Testing seven moments of two boson modes

The a are boson annihilation operators. Does any state have these means?
  (a) ⟨a₂²⟩ = 0.3, ⟨a₁a₂²⟩ = 0, ⟨a₂†a₂⟩ = 0.4, ⟨a₂†²a₁⟩ = 0.6, ⟨a₂†a₁a₂⟩ = −0.1, ⟨a₂†a₁²a₂⟩ = 0.2, ⟨a₁†a₂†a₁a₂⟩ = 0.1
  (b) ⟨a₂²⟩ = −0.1, ⟨a₁a₂²⟩ = 0.2, ⟨a₂†a₂⟩ = 0.5, ⟨a₂†²a₁⟩ = 0.1, ⟨a₂†a₁a₂⟩ = 0.3, ⟨a₂†a₁²a₂⟩ = 0, ⟨a₁†a₂†a₁a₂⟩ = 0.2
  (c) ⟨a₂²⟩ = −0.42, ⟨a₁a₂²⟩ = −0.1, ⟨a₂†a₂⟩ = 0.76, ⟨a₂†²a₁⟩ = −0.28, ⟨a₂†a₁a₂⟩ = −0.12, ⟨a₂†a₁²a₂⟩ = 0.1, ⟨a₁†a₂†a₁a₂⟩ = 0.02
  (d) ⟨a₂²⟩ = −0.1, ⟨a₁a₂²⟩ = 0.1, ⟨a₂†a₂⟩ = 0.1, ⟨a₂†²a₁⟩ = 0.5, ⟨a₂†a₁a₂⟩ = −0.12, ⟨a₂†a₁²a₂⟩ = 0, ⟨a₁†a₂†a₁a₂⟩ = 0.16

(a) For A = x₁·a₂† + x₂·a₂ + x₃·a₁†a₂ + x₄·a₁a₂ with real x, every state has ⟨A†A⟩ = xᵀMx ≥ 0. Here Mᵢⱼ is the real part of ⟨Oᵢ†Oⱼ⟩, for the operators O in A. The given means are real, so the adjoint of each operator has the same mean:
  M₁₁ = 1 + ⟨a₂†a₂⟩; M₁₂ = ⟨a₂²⟩; M₁₃ = ⟨a₂†²a₁⟩; M₁₄ = ⟨a₁a₂²⟩
  M₂₂ = ⟨a₂†a₂⟩; M₂₃ = ⟨a₂†a₁a₂⟩; M₂₄ = ⟨a₂†a₁a₂⟩
  M₃₃ = ⟨a₂†a₂⟩ + ⟨a₁†a₂†a₁a₂⟩; M₃₄ = ⟨a₂†a₁²a₂⟩
  M₄₄ = ⟨a₁†a₂†a₁a₂⟩
With the given numbers, M = [[1.4, 0.3, 0.6, 0], [0.3, 0.4, −0.1, −0.1], [0.6, −0.1, 0.5, 0.2], [0, −0.1, 0.2, 0.1]]. No principal 2 × 2 minor is negative. Completing squares,
  10xᵀMx = (−x₂ + 2x₃ + x₄)² + (6x₁ + x₂ + x₃)² + (1/2)(−3x₁ + 2x₂)² − (53/2)x₁².

The squared forms are independent, so a negative coefficient makes xᵀMx negative for some x, and no state has these means. For example, A = a₂† + 2a₁a₂ − 2a₁†a₂ demands 1 + 5⟨a₂†a₂⟩ + 4⟨a₁a₂²⟩ − 4⟨a₂†²a₁⟩ − 8⟨a₂†a₁²a₂⟩ + 8⟨a₁†a₂†a₁a₂⟩ ≥ 0, but 1 + 5·0.4 − 4·0.6 − 8·0.2 + 8·0.1 = −0.2.

(b) With the given numbers, M = [[1.5, −0.1, 0.1, 0.2], [−0.1, 0.5, 0.3, 0.3], [0.1, 0.3, 0.7, 0], [0.2, 0.3, 0, 0.2]]. Completing squares,
  10xᵀMx = (1/2)(2x₁ + 3x₂ + 2x₄)² + (1/2)(−8x₁ + x₂ + 6x₃)² − (1/11)(−25x₁ + 11x₃)² + (416/11)x₁².

No state has these means: A = 2a₂ − 2a₁a₂ − a₁†a₂ demands 5⟨a₂†a₂⟩ − 12⟨a₂†a₁a₂⟩ + 4⟨a₂†a₁²a₂⟩ + 5⟨a₁†a₂†a₁a₂⟩ ≥ 0, but 5·0.5 − 12·0.3 + 5·0.2 = −0.1.

(c) With the given numbers, M = [[1.76, −0.42, −0.28, −0.1], [−0.42, 0.76, −0.12, −0.12], [−0.28, −0.12, 0.78, 0.1], [−0.1, −0.12, 0.1, 0.02]]. Completing squares,
  50xᵀMx = (−5x₁ − 6x₂ + 5x₃ + x₄)² + (1/2)(−51x₁ + 2x₂ + 24x₃)² − (1/274)(−623x₁ + 274x₃)² + (24527/137)x₁².

No state has these means: A = a₂ + a₂† + 6a₁a₂ demands 1 + 2⟨a₂²⟩ + 2⟨a₂†a₂⟩ + 12⟨a₁a₂²⟩ + 12⟨a₂†a₁a₂⟩ + 36⟨a₁†a₂†a₁a₂⟩ ≥ 0, but 1 + 2·(−0.42) + 2·0.76 + 12·(−0.1) + 12·(−0.12) + 36·0.02 = −0.24.

(d) With the given numbers, M = [[1.1, −0.1, 0.5, 0.1], [−0.1, 0.1, −0.12, −0.12], [0.5, −0.12, 0.26, 0], [0.1, −0.12, 0, 0.16]]. Completing squares,
  50xᵀMx = (1/8)(5x₁ − 6x₂ + 8x₄)² + (1/8)(−5x₁ + 2x₂ − 24x₃)² + (5/156)(39x₁ + 8x₃)² − (2381/39)x₃².

No state has these means: A = −2a₂ + a₂† − a₁a₂ − 2a₁†a₂ demands 1 − 4⟨a₂²⟩ + 9⟨a₂†a₂⟩ − 2⟨a₁a₂²⟩ + 12⟨a₂†a₁a₂⟩ − 4⟨a₂†²a₁⟩ + 4⟨a₂†a₁²a₂⟩ + 5⟨a₁†a₂†a₁a₂⟩ ≥ 0, but 1 − 4·(−0.1) + 9·0.1 − 2·0.1 + 12·(−0.12) − 4·0.5 + 5·0.16 = −0.54.